Bottom of the lowest band, from local energies, in a hexagonal lattice with space group P321

A particle in the infinite continuum has H = −∇² + V, where

V = 0.3 C₁ − 0.4 C₂ + 0.3 C₃
C₁ = cos x + cos y + cos(x − y)
C₂ = cos(x + z) + cos(y − z) + cos(x − y − z)
C₃ = sin(2x − y) − sin(x − 2y) − sin(x + y)

The coordinates are the phases bᵢ·r of the cell's reciprocal basis, so ∇² = ∂x² + ∂x∂y + ∂y² + 1.5∂z², with energies in units of ħ²b₁²/2m. Reciprocal vectors G = (h, j, l) have integer entries, and |G|² = h² + hj + j² + 1.5l². Bound the least energy E₀, which is measured from V's mean.

Bounds are rounded outwards (lower ones down, upper ones up). Percentages come from the printed numbers.

Term by term V ≥ −(0.3×3 + 0.4×3 + 0.3×3) = −3, and subdividing the cell proves V ≥ v = −1.66. To improve on E₀ ≥ −1.66, write H = (∇ + ∇S)†·(∇ + ∇S) + ε, with S real and periodic. Here ε = V + ∇²S − |∇S|² is the local energy of exp(−S). The first term is nonnegative and annihilates exp(−S), so min ε ≤ E₀ ≤ max ε (Barta).

Build S from C₁, C₂ and C₃. Each symmetrized wave C below has −∇²C = tC, so its coefficient in ∇Cᵢ·∇Cⱼ is that in CᵢCⱼ times (tᵢ + tⱼ − t)/2.

wave | t | size at most
C₁ | 1 | 3
C₂ | 2.5 | 3
C₃ | 3 | 3
C₄ = cos z | 1.5 | 1
C₅ = cos(x − z) + cos(y + z) + cos(x − y + z) | 2.5 | 3
C₆ = cos(2x − y) + cos(x − 2y) + cos(x + y) | 3 | 3
C₇ = cos 2x + cos 2y + cos(2x − 2y) | 4 | 3
C₈ = [cos(2x − y) + cos(x − 2y) + cos(x + y)] cos z | 4.5 | 3
C₉ = cos(2x + z) + cos(2y − z) + cos(2x − 2y − z) | 5.5 | 3
C₁₀ = sin(3x − 2y) + sin(3x − y) − sin(2x − 3y) − sin(2x + y) − sin(x − 3y) − sin(x + 2y) | 7 | 6
C₁₁ = cos(x − 2z) + cos(y + 2z) + cos(x − y + 2z) | 7 | 3
C₁₂ = sin(3x − 2y − z) + sin(3x − y + z) − sin(2x − 3y − z) − sin(2x + y + z) − sin(x − 3y + z) − sin(x + 2y − z) | 8.5 | 6
C₁₃ = cos 3x + cos 3y + cos(3x − 3y) | 9 | 3
C₁₄ = cos(2x + 2z) + cos(2y − 2z) + cos(2x − 2y − 2z) | 10 | 3
C₁₅ = cos(4x − 2y) + cos(2x − 4y) + cos(2x + 2y) | 12 | 3

C₁² = 3/2 + C₁ + C₆ + (1/2) C₇, so |∇C₁|² = 3/2 + (1/2) C₁ − (1/2) C₆ − (1/2) C₇
C₁C₂ = (3/2) C₄ + C₅ + C₈ + (1/2) C₉, so ∇C₁·∇C₂ = (3/2) C₄ + (1/2) C₅ − (1/2) C₈ − (1/2) C₉
C₁C₃ = (1/2) C₁₀, so ∇C₁·∇C₃ = −(3/4) C₁₀
C₂² = 3/2 + C₆ + C₁₁ + (1/2) C₁₄, so |∇C₂|² = 15/4 + C₆ − C₁₁ − (5/4) C₁₄
C₂C₃ = (1/2) C₁₂, so ∇C₂·∇C₃ = −(3/4) C₁₂
C₃² = 3/2 − C₆ + C₁₃ − (1/2) C₁₅, so |∇C₃|² = 9/2 − (3/2) C₆ − (3/2) C₁₃ + (3/2) C₁₅

For S = s₁C₁ + s₂C₂ + s₃C₃, ε has mean −1.5 s₁² − 3.75 s₂² − 4.5 s₃², and its terms include C₁ times 0.3 − s₁ − 0.5 s₁², C₂ times −0.4 − 2.5 s₂ and C₃ times 0.3 − 3 s₃.

The coefficients 0.3, −0.16 and 0.1 would make ∇²S cancel V. Tuned for a term-by-term estimate, S = 0.14 C₁ − 0.16 C₂ + 0.1 C₃ gives
ε = −0.1704 + 0.1502 C₁ + 0.0672 C₄ + 0.0224 C₅ − 0.0008 C₆ + 0.0098 C₇ − 0.0224 C₈ − 0.0224 C₉ + 0.021 C₁₀ + 0.0256 C₁₁ − 0.024 C₁₂ + 0.015 C₁₃ + 0.032 C₁₄ − 0.015 C₁₅.
The waves add up to at most 1.2840 in size, so E₀ ≥ −1.455.

Tuned for the true minimum, S = 0.18 C₁ − 0.13 C₂ + 0.08 C₃ gives
ε = −0.140775 + 0.1038 C₁ − 0.075 C₂ + 0.06 C₃ + 0.0702 C₄ + 0.0234 C₅ + 0.0089 C₆ + 0.0162 C₇ − 0.0234 C₈ − 0.0234 C₉ + 0.0216 C₁₀ + 0.0169 C₁₁ − 0.0156 C₁₂ + 0.0096 C₁₃ + 0.021125 C₁₄ − 0.0096 C₁₅.
At (π, π/2, π), ε ≈ −0.412, and subdivision proves −0.464 ≤ ε ≤ 0.59 everywhere.

Since min ε is concave in S, it can be maximized numerically, and then proved by subdivision. The listed waves join S in order of their terms' sizes in the last ε above. The shortfall is measured from the upper end of −0.2459 ≤ E₀ ≤ −0.2458, which Ritz's method and a Schur complement give in 557 fully symmetric functions (the ground state is positive, so it has that symmetry).

waves in S | rounded coefficients of C₁, C₂, C₃ | E₀ ≥ | relative shortfall | time
C₁, C₂ and C₃ | 0.18, −0.13, 0.080 | −0.461 | 88% | 0.1 s
+ C₁₀, C₁₂ | 0.18, −0.13, 0.071 | −0.456 | 86% | 0.4 s
+ C₄, C₅, C₈ | 0.23, −0.12, 0.070 | −0.408 | 66% | 0.4 s
+ C₆, C₇, C₉, C₁₁, C₁₃, C₁₄, C₁₅ | 0.24, −0.15, 0.091 | −0.290 | 18% | 0.7 s
+ 15 more from the previous row's ε | 0.25, −0.15, 0.093 | −0.266 | 8.2% | 1.1 s

Add one wave to C₁, C₂ and C₃ and optimize again, for six of the twelve others. C₄, C₅, C₈, C₉, C₁₀ and C₁₂ each remove little or none of the shortfall.

Second-order perturbation theory gives −0.3²×(3/2)/1 − 0.4²×(3/2)/2.5 − 0.3²×(3/2)/3 ≈ −0.2760, which is provably too low, by about 12% of |E₀|.